Counting the bound states of a Woods–Saxon well

In the continuum in three dimensions, H = −21∇² + V(r), in MeV and fm, with V(r) = −50/(1 + e^((r − 4)/0.8)). For E = 0, −14 and −30, limit the number N(ℓ) of levels below E with angular momentum ℓ, and the total Σ(2ℓ + 1)N(ℓ).

Limits and their constants are rounded outwards to the digits shown (lower ones down, upper ones up), before being turned into whole counts. The tables' limits and the percentages come from the printed numbers.

In t = ln r, N(ℓ) counts the levels of −d²/dt² − q below −λ², where λ = ℓ + ½ and q = r²(E − V)/21. At E = 0, q = 50r²/(21(1 + e^(1.25r − 5))), which peaks at r ≈ 3.8. As q ≤ 19.34 ≤ 4.5², only ℓ ≤ 3 can count (Hardy). Each nodal interval needs its own share of ∫q₊^p dt, where q₊ = max(q, 0) (Bargmann for p = 1, otherwise Glaser–Martin–Grosse–Thirring):
∫q₊ dt ≈ 21.544, times 1/2, gives N ≤ 10.78/λ
∫q₊² dt ≈ 270.64, times 3/16, gives N ≤ 50.75/λ³
∫q₊⁴ dt ≈ 68082, times 945/8192, gives N ≤ 7854/λ⁷
∫√q₊ dt ≈ 7.8876, times 2/π, gives N ≤ 5.03, as V is monotonic (Calogero–Cohn)
Solvable wells in t, with y ∝ r^b, give both limits. Morse's c + A(2y − y²) has ⌈(√A − √(λ² − c))/|b| − ½⌉ levels. Pöschl and Teller's c + Ay/(1 + y)² has ⌈(√(A + b²/4) − 2√(λ² − c))/b − ½⌉ levels. A negative count means none. Interval arithmetic proves:
(a) Aimed at ℓ = 2, y = (r/3.8)^(5/4) allows q ≥ −13.02 + 31(2y − y²), so N ≥ ⌈3.954 − 4√(λ² + 13.02)/5⌉.
(b) Aimed at ℓ = 0, y = (r/3.9)² allows q ≥ −0.01 + 18(2y − y²), so N ≥ ⌈1.621 − √(λ² + 0.01)/2⌉.
(c) Aimed at ℓ = 2, y = (r/3.5)⁴ allows q ≤ 2.93 + 72y/(1 + y)², so N ≤ ⌈1.680 − √(λ² − 2.93)/2⌉ for λ² > 2.93.
(d) Aimed at ℓ = 0, y = (r/3)³ allows q ≤ 0.16 + 96y/(1 + y)², so N ≤ ⌈2.805 − 2√(λ² − 0.16)/3⌉.
The table has the three integral limits that depend on λ, which are to be rounded down, and the lettered ones, which are to be rounded up. Then come the range that all the limits prove, Calogero and Cohn's included, and the true N from a validated node count.
ℓ | p=1 | p=2 | p=4 | (a) | (b) | (c) | (d) | proved | N
0 | 21.6 | 406 | 1010000 | 1.03 | 1.36 | none | 2.61 | 2–3 | 2
1 | 7.19 | 15.1 | 460 | 0.82 | 0.86 | none | 1.85 | 1–2 | 2
2 | 4.32 | 3.25 | 12.9 | 0.44 | 0.37 | 0.77 | 1.16 | 1 | 1
3 | 3.08 | 1.19 | 1.23 | −0.07 | −0.13 | 0.16 | 0.49 | 0–1 | 1
The total, 20, is bracketed by 2 + 3 + 5 = 10 and 3 + 6 + 5 + 7 = 21. For ℓ ≤ 3, Bargmann alone allows 83, and all the integrals 42. Numerically, as λ rises from ½, N drops at λ ≈ 1.795 and 3.552. These have Σλ ≈ 5.347 and Σλ³ ≈ 50.598, which are 50% and 99.7% of their Lieb–Thirring limits, 10.78 and 50.75.

At E = −14, q = 50r²/(21(1 + e^(1.25r − 5))) − 2r²/3, which peaks at r ≈ 3.3 and vanishes at 4.76. As q ≤ 11.05 ≤ 3.5², only ℓ ≤ 2 can count. The integrals are about 10.487, 76.297, 6326.3 and 5.0265, so N ≤ 5.244/λ, 14.31/λ³, 729.8/λ⁷ and 3.20.
(a) Aimed at ℓ = 0, y = (r/3.3)² allows q ≥ −0.05 + 9.7(2y − y²), so N ≥ ⌈1.057 − √(λ² + 0.05)/2⌉.
(b) Aimed at ℓ = 2, y = (r/3.2)⁴ allows q ≤ 2.13 + 36y/(1 + y)², so N ≤ ⌈1.082 − √(λ² − 2.13)/2⌉ for λ² > 2.13.
(c) Aimed at ℓ = 0, y = (r/2.8)³ allows q ≤ 0.16 + 48y/(1 + y)², so N ≤ ⌈1.863 − 2√(λ² − 0.16)/3⌉.
ℓ | p=1 | p=2 | p=4 | (a) | (b) | (c) | proved | N
0 | 10.5 | 115 | 93500 | 0.78 | none | 1.67 | 1–2 | 1
1 | 3.50 | 4.24 | 42.8 | 0.29 | 0.91 | 0.90 | 1 | 1
2 | 2.10 | 0.92 | 1.20 | −0.20 | 0.07 | 0.22 | 0 | 0
The total, 4, is bracketed by 1 + 3 = 4 and 2 + 3 = 5.

At E = −30, q = 50r²/(21(1 + e^(1.25r − 5))) − 10r²/7, which peaks at r ≈ 2.7 and vanishes at 3.68. As q ≤ 4.09 ≤ 2.5², only ℓ ≤ 1 can count. The integrals are about 3.7302, 9.9751, 112.89 and 2.9677, so N ≤ 1.866/λ, 1.871/λ³, 13.03/λ⁷ and 1.89.
(a) Aimed at ℓ = 0, y = (r/2.5)² allows q ≥ −0.05 + 3.2(2y − y²), so N ≥ ⌈0.394 − √(λ² + 0.05)/2⌉.
(b) Aimed at ℓ = 1, y = (r/2.6)⁴ allows q ≤ 0.74 + 13.6y/(1 + y)², so N ≤ ⌈0.549 − √(λ² − 0.74)/2⌉ for λ² > 0.74.
(c) Aimed at ℓ = 0, y = (r/2.4)³ allows q ≤ 0.1 + 16.8y/(1 + y)², so N ≤ ⌈0.955 − 2√(λ² − 0.1)/3⌉.
ℓ | p=1 | p=2 | p=4 | (a) | (b) | (c) | proved | N
0 | 3.74 | 14.97 | 1670 | 0.12 | none | 0.70 | 1 | 1
1 | 1.25 | 0.56 | 0.77 | −0.37 | −0.06 | −0.02 | 0 | 0
The total is exactly 1.